A sum of squares for the transverse-field Ising model on a wheel with five spokes

Each site has a spin ½ with Pauli matrices X, Y, Z, and a string is a product of these. Enclose the lowest eigenvalue E₀ of
  (a) H = −2Z₁Z₂ − 2Z₁Z₅ − 2Z₁Z₆ − 2Z₂Z₃ − 2Z₂Z₆ − 2Z₃Z₄ − 2Z₃Z₆ − 2Z₄Z₅ − 2Z₄Z₆ − 2Z₅Z₆ − 5X₁ − 5X₂ − 5X₃ − 5X₄ − 5X₅ − 5X₆
  (b) H = Z₁Z₂ + Z₁Z₅ + Z₁Z₆ + Z₂Z₃ + Z₂Z₆ + Z₃Z₄ + Z₃Z₆ + Z₄Z₅ + Z₄Z₆ + Z₅Z₆ − 2X₁ − 2X₂ − 2X₃ − 2X₄ − 2X₅ − 5X₆

Bounds are rounded outwards (lower ones down, upper ones up). Unless stated otherwise, percentages come from the rounded numbers as printed.

(a) Giving each term its own lowest eigenvalue, E₀ ≥ −50. The aim is to write the energy as a constant plus squares A†A, whose means cannot be negative. H is unchanged by the site permutations (1 2 3 4 5) and (1 2)(3 5). Average the ground state over the group that these generate, and write ≃ between operators that then have equal means. Then H ≃ −10Z₁Z₂ − 10Z₁Z₆ − 25X₁ − 5X₆. In A†A, two strings with real coefficients leave a cross term only if they commute, and a relative factor i reverses that. Take
  A₁ = 9 − 3Z₂Z₃ − 2Z₃Z₄ − 8X₃ − 2iZ₃Y₆ − Z₁Z₃ − Z₃Z₅
    A₁†A₁ = 164 − 54Z₂Z₃ − 36Z₃Z₄ − 144X₃ − 18Z₁Z₃ − 18Z₃Z₅ + 12Z₂Z₄ + 6Z₁Z₂ + 6Z₂Z₅ + 4Z₁Z₄ + 4Z₄Z₅ + 32Y₃Y₆ + 2Z₁Z₅ ≃ 164 − 78Z₁Z₂ − 144X₁ − 14Z₁Z₃ + 32Y₁Y₆
  A₂ = 5Z₂ − 5Z₆ + Z₄ − 4iY₂ + 3iY₆
    A₂†A₂ = 76 − 50Z₂Z₆ + 10Z₂Z₄ − 40X₂ − 10Z₄Z₆ − 30X₆ − 24Y₂Y₆ ≃ 76 − 60Z₁Z₆ + 10Z₁Z₃ − 40X₁ − 30X₆ − 24Y₁Y₆
Let W = 3A₁†A₁ + 4A₂†A₂, and compare it with the energy term by term:
operator | coefficient in W | in 24H
Z₁Z₂ | 3·(−78) = −234 | −240
Z₁Z₆ | 4·(−60) = −240 | −240
X₁ | 3·(−144) + 4·(−40) = −592 | −600
X₆ | 4·(−30) = −120 | −120
Z₁Z₃ | 3·(−14) + 4·10 = −2 | 0
Y₁Y₆ | 3·32 + 4·(−24) = 0 | 0
1 | 3·164 + 4·76 = 796 | 0
So 24H ≃ W − 796 − 6Z₁Z₂ − 8X₁ + 2Z₁Z₃. As ⟨W⟩ ≥ 0 and no string's mean exceeds 1 in size, E₀ ≥ (−796 − 6 − 8 − 2)/24 = −203/6 ≥ −33.8334.

For an upper bound, take these blocks side by side (unnormalized, with Z = 1 on ↑):
  6|↑↑⟩ + 3|↑↓⟩ + 3|↓↑⟩ + 2|↓↓⟩ on sites 1 and 2, with ⟨X₁⟩ = ⟨X₂⟩ = 24/29, ⟨Z₁⟩ = ⟨Z₂⟩ = 16/29, ⟨Z₁Z₂⟩ = 11/29
  6|↑↑⟩ + 2|↑↓⟩ + 3|↓↑⟩ + |↓↓⟩ on sites 3 and 6, with ⟨X₃⟩ = ⟨Z₆⟩ = 4/5, ⟨Z₃⟩ = ⟨X₆⟩ = 3/5, ⟨Z₃Z₆⟩ = 12/25
  6|↑↑⟩ + 3|↑↓⟩ + 3|↓↑⟩ + 2|↓↓⟩ on sites 4 and 5, with ⟨X₄⟩ = ⟨X₅⟩ = 24/29, ⟨Z₄⟩ = ⟨Z₅⟩ = 16/29, ⟨Z₄Z₅⟩ = 11/29
A term's mean is the product of its parts' means in the blocks. This gives ⟨H⟩ = −2·(11/29) − 2·(16/29)·(16/29) − 2·(16/29)·(4/5) − 2·(16/29)·(3/5) − 2·(16/29)·(4/5) − 2·(3/5)·(16/29) − 2·(12/25) − 2·(11/29) − 2·(16/29)·(4/5) − 2·(16/29)·(4/5) − 5·(24/29) − 5·(24/29) − 5·(4/5) − 5·(24/29) − 5·(24/29) − 5·(3/5) ≤ −31.4929.

Hence −33.8334 ≤ E₀ ≤ −31.4929, a gap of 7.4% of the trial energy's depth below the spectrum's mean (at 0). Numerically (uncertified) E₀ ≈ −33.0387, so the upper bound has 66% of the slack. Of the unrounded lower bound's slack in the ground state, in shares rounded to add up, the squares in turn hold 45%, 16%, and the leftover terms 39%.

(b) Term by term, E₀ ≥ −25. Average as before. Then H ≃ 5Z₁Z₂ + 5Z₁Z₆ − 10X₁ − 5X₆. Take
  A₁ = 8 + 2Z₁Z₅ + 2Z₄Z₅ − 8X₅ − Z₂Z₅
    A₁² = 137 + 32Z₁Z₅ + 32Z₄Z₅ − 128X₅ − 16Z₂Z₅ + 8Z₁Z₄ − 4Z₁Z₂ − 4Z₂Z₄ ≃ 137 + 60Z₁Z₂ − 128X₁ − 12Z₁Z₃
  A₂ = 5 − 6X₆ + iZ₁Y₆ + iZ₂Y₆ + iZ₃Y₆ + iZ₄Y₆ + iZ₅Y₆
    A₂†A₂ = 66 − 60X₆ + 12Z₁Z₆ + 12Z₂Z₆ + 12Z₃Z₆ + 12Z₄Z₆ + 12Z₅Z₆ + 2Z₁Z₂ + 2Z₁Z₃ + 2Z₁Z₄ + 2Z₁Z₅ + 2Z₂Z₃ + 2Z₂Z₄ + 2Z₂Z₅ + 2Z₃Z₄ + 2Z₃Z₅ + 2Z₄Z₅ ≃ 66 − 60X₆ + 60Z₁Z₆ + 10Z₁Z₂ + 10Z₁Z₃
Let W = 5A₁² + 6A₂†A₂:
operator | in W | in 72H
Z₁Z₂ | 5·60 + 6·10 = 360 | 360
Z₁Z₆ | 6·60 = 360 | 360
X₁ | 5·(−128) = −640 | −720
X₆ | 6·(−60) = −360 | −360
Z₁Z₃ | 5·(−12) + 6·10 = 0 | 0
1 | 5·137 + 6·66 = 1081 | 0
So 72H ≃ W − 1081 − 80X₁. Thus E₀ ≥ (−1081 − 80)/72 = −129/8 = −16.125.

For an upper bound, take these blocks side by side:
  3|↑↑↑⟩ + 4|↑↑↓⟩ + 4|↑↓↑⟩ + 5|↑↓↓⟩ + 5|↓↑↑⟩ + 4|↓↑↓⟩ + 4|↓↓↑⟩ + 3|↓↓↓⟩ on sites 1, 2 and 5, with ⟨X₁⟩ = 31/33, ⟨Z₁⟩ = ⟨Z₂⟩ = ⟨Z₅⟩ = 0, ⟨X₂⟩ = ⟨X₅⟩ = 32/33, ⟨Z₁Z₂⟩ = ⟨Z₁Z₅⟩ = −8/33
  3|↑↑↑⟩ + 4|↑↑↓⟩ + 4|↑↓↑⟩ + 4|↑↓↓⟩ + 4|↓↑↑⟩ + 4|↓↑↓⟩ + 4|↓↓↑⟩ + 3|↓↓↓⟩ on sites 3, 4 and 6, with ⟨X₃⟩ = ⟨X₄⟩ = ⟨X₆⟩ = 56/57, ⟨Z₃⟩ = ⟨Z₄⟩ = ⟨Z₆⟩ = 0, ⟨Z₃Z₄⟩ = ⟨Z₃Z₆⟩ = ⟨Z₄Z₆⟩ = −7/57
This gives ⟨H⟩ = −8/33 − 8/33 − 7/57 − 7/57 − 7/57 − 2·(31/33) − 2·(32/33) − 2·(56/57) − 2·(56/57) − 2·(32/33) − 5·(56/57) = −9689/627 ≤ −15.4529.

Hence −16.125 ≤ E₀ ≤ −15.4529, a gap of 4.3% of the trial energy's depth below the spectrum's mean (at 0). Numerically E₀ ≈ −15.8211, so the upper bound has 55% of the slack. The squares hold 51%, 28%, and the leftover terms 21%.